Casimir bounds for Ni₁₀ as a pentagonal prism

All 10 sites are Ni²⁺ (s = 1). H = Σ J Sᵢ·Sⱼ over 15 bonds (model values, cm⁻¹):
J = 10 on 1–2, 1–5, 2–3, 3–4, 4–5, 6–7, 6–10, 7–8, 8–9, 9–10
J = −4 on 1–6, 2–7, 3–8, 4–9, 5–10
Bound E₀, the lowest of its 59,049 energies, by splitting H into solvable pieces.

Bounds are rounded outwards (lower ones down, upper ones up). Gaps, the slack and its shares come from the printed numbers.

If H is a sum of pieces, E₀ is at least the sum of their lowest eigenvalues. S(A) sums the spins on the sites A, so S(A)² = Σ s(s+1) + 2Σ Sᵢ·Sⱼ. Two such spins of sizes a and b, coupled to c (written a ⊗ b → c), have S(A)·S(B) = [c(c+1) − a(a+1) − b(b+1)]/2. Images are under the 20 symmetries generated by (2 5)(3 4)(7 10)(8 9), (1 2 3 4 5)(6 7 8 9 10) and (1 6)(2 7)(3 8)(4 9)(5 10).

Minimizing each bond, E₀ ≥ −10×10×1×(1 + 1) − 5×4×1×1 = −220. That would need S₁·S(2,5) = −2×2 = −4, below its minimum −3.

A star is a site with some of its neighbours. A linear program shares the couplings among stars:
  5 S₁·S(2,5) ≥ −5×1×(2 + 1) = −15 [10 images]
  −4 S₁·S₆ ≥ −4×1×1 = −4; likewise S₂·S₇, S₃·S₈, S₄·S₉ and S₅·S₁₀
Pairs in several pieces get their full J: 2×5 = 10 on 1–2 (and pairs equivalent by symmetry). So E₀ ≥ −10×15 − 5×4 = −170. Bicliques such as S(1,7)·S(2,6) gain nothing.

S(A)², S(B)² and S(A)·S(B) commute, so mixed pieces are solvable too, bonded or not:
  (40/9) S₁·S(2,5) + (10/9) S(2,5)² is least at 1 ⊗ 2 → 1: (40/9)×(−3) + (10/9)×6 = −20/3 [10 images]
  −(10/9) S₁·S(3,4) + (5/9) S(3,4)² is least at 1 ⊗ 1 → 2: −(10/9)×1 + (5/9)×2 = 0 [10 images]
  −4 S₁·S₆ ≥ −4×1×1 = −4; likewise S₂·S₇, S₃·S₈, S₄·S₉ and S₅·S₁₀
Pairs in several pieces get their full J: 2×40/9 + 10/9 = 10 on 1–2; 20/9 − 2×10/9 = 0 on 1–3 (and pairs equivalent by symmetry). Subtract the squares' s(s+1) terms, (100/3)×2 = 200/3. So E₀ ≥ −10×20/3 − 5×4 − 200/3 = −460/3.

Any state's mean energy bounds E₀ from above. A collinear state with 2, 4, 7, 9 down frustrates 1–5, 6–10 and gives −8×10 − 5×4 + 2×10 = −80. In a coupled state Sᵢ acts as gᵢS(A) (projection theorem), with g = 1 at first. Joining A to B adds the energy K times the product S(A)·S(B), where K = Σ J gᵢgⱼ over the bonds between them:
  Align S(1,6) to 2: g = 1/2, inner bonds −4×1 = −4.
  Align S(2,4) to 2: g = 1/2.
  Align S(5,10) to 2: g = 1/2, inner bonds −4×1 = −4.
  Align S(7,9) to 2: g = 1/2.
  S(2,4) with S₃, 2 ⊗ 1 → 1: product (2 − 6 − 2)/2 = −3, K = 2×10×(1/2) = 10, energy −30; g scales by (6 − 3)/2 = 3/2 and −1/2.
  S(2,3,4) with S(7,9), 1 ⊗ 2 → 3: product (12 − 2 − 6)/2 = 2, K = −2×4×(1/2)×(3/4) = −3, energy −6; g scales by (2 + 2)/12 = 1/3 and 2/3.
  S(1,6) with S(5,10), 2 ⊗ 2 → 2: product (6 − 6 − 6)/2 = −3, K = 2×10×(1/2)×(1/2) = 5, energy −15; g scales by 1/2 and 1/2.
  S(1,5,6,10) with S₈, 2 ⊗ 1 → 3: product (12 − 6 − 2)/2 = 2, K = 0, energy 0; g scales by (6 + 2)/12 = 2/3 and 1/3.
  S(1,5,6,8,10) with S(2,3,4,7,9), 3 ⊗ 3 → 0: product (0 − 12 − 12)/2 = −12, K = 2×10×(1/6)×(1/4) + 2×10×(1/6)×(1/3) − 4×(−1/6)×(1/3) + 2×10×(1/3)×(1/3) = 79/18, energy −158/3.
So E₀ ≤ −2×4 − 30 − 6 − 15 − 158/3 = −335/3, with S = 0.

method | certified E₀ | relative gap to −138.45
15 bonds | ≥ −220.00 | 59%
+ 40 stars | ≥ −170.00 | 23%
+ 5 bicliques | ≥ −170.00 | 23%
25 pieces as above | ≥ −153.34 | 11%
SDP, ⟨O†O⟩ ≥ 0 for O linear in the spins (5 moments, <0.1 s) | ≥ −201.81 | 46%
SDP, O quadratic (76 moments, 0.1 s) | ≥ −142.00 | 2.6%
collinear | ≤ −80.00 | 42%
coupled | ≤ −111.66 | 19%
matrix-product state (51 multiplets kept, S = 0, 0.7 s) | ≤ −138.45 | 0

Uncertified ⟨Sᵢ·Sⱼ⟩, averaged over images, in the matrix-product state (coupled state in brackets): −1.250 (−0.950) on 1–2, 0.673 (0.833) on 1–6. The last split's slack, −138.45 + 153.34 = 14.89, divides among its pieces by how far their means in that state (from unrounded correlations) exceed their minima:
piece | mean | minimum | share with images
(40/9) S₁·S(2,5) + (10/9) S(2,5)² | −5.985 | −20/3 | 46%
−4 S₁·S₆ | −2.69 | −4 | 44%
−(10/9) S₁·S(3,4) + (5/9) S(3,4)² | 0.15 | 0 | 10%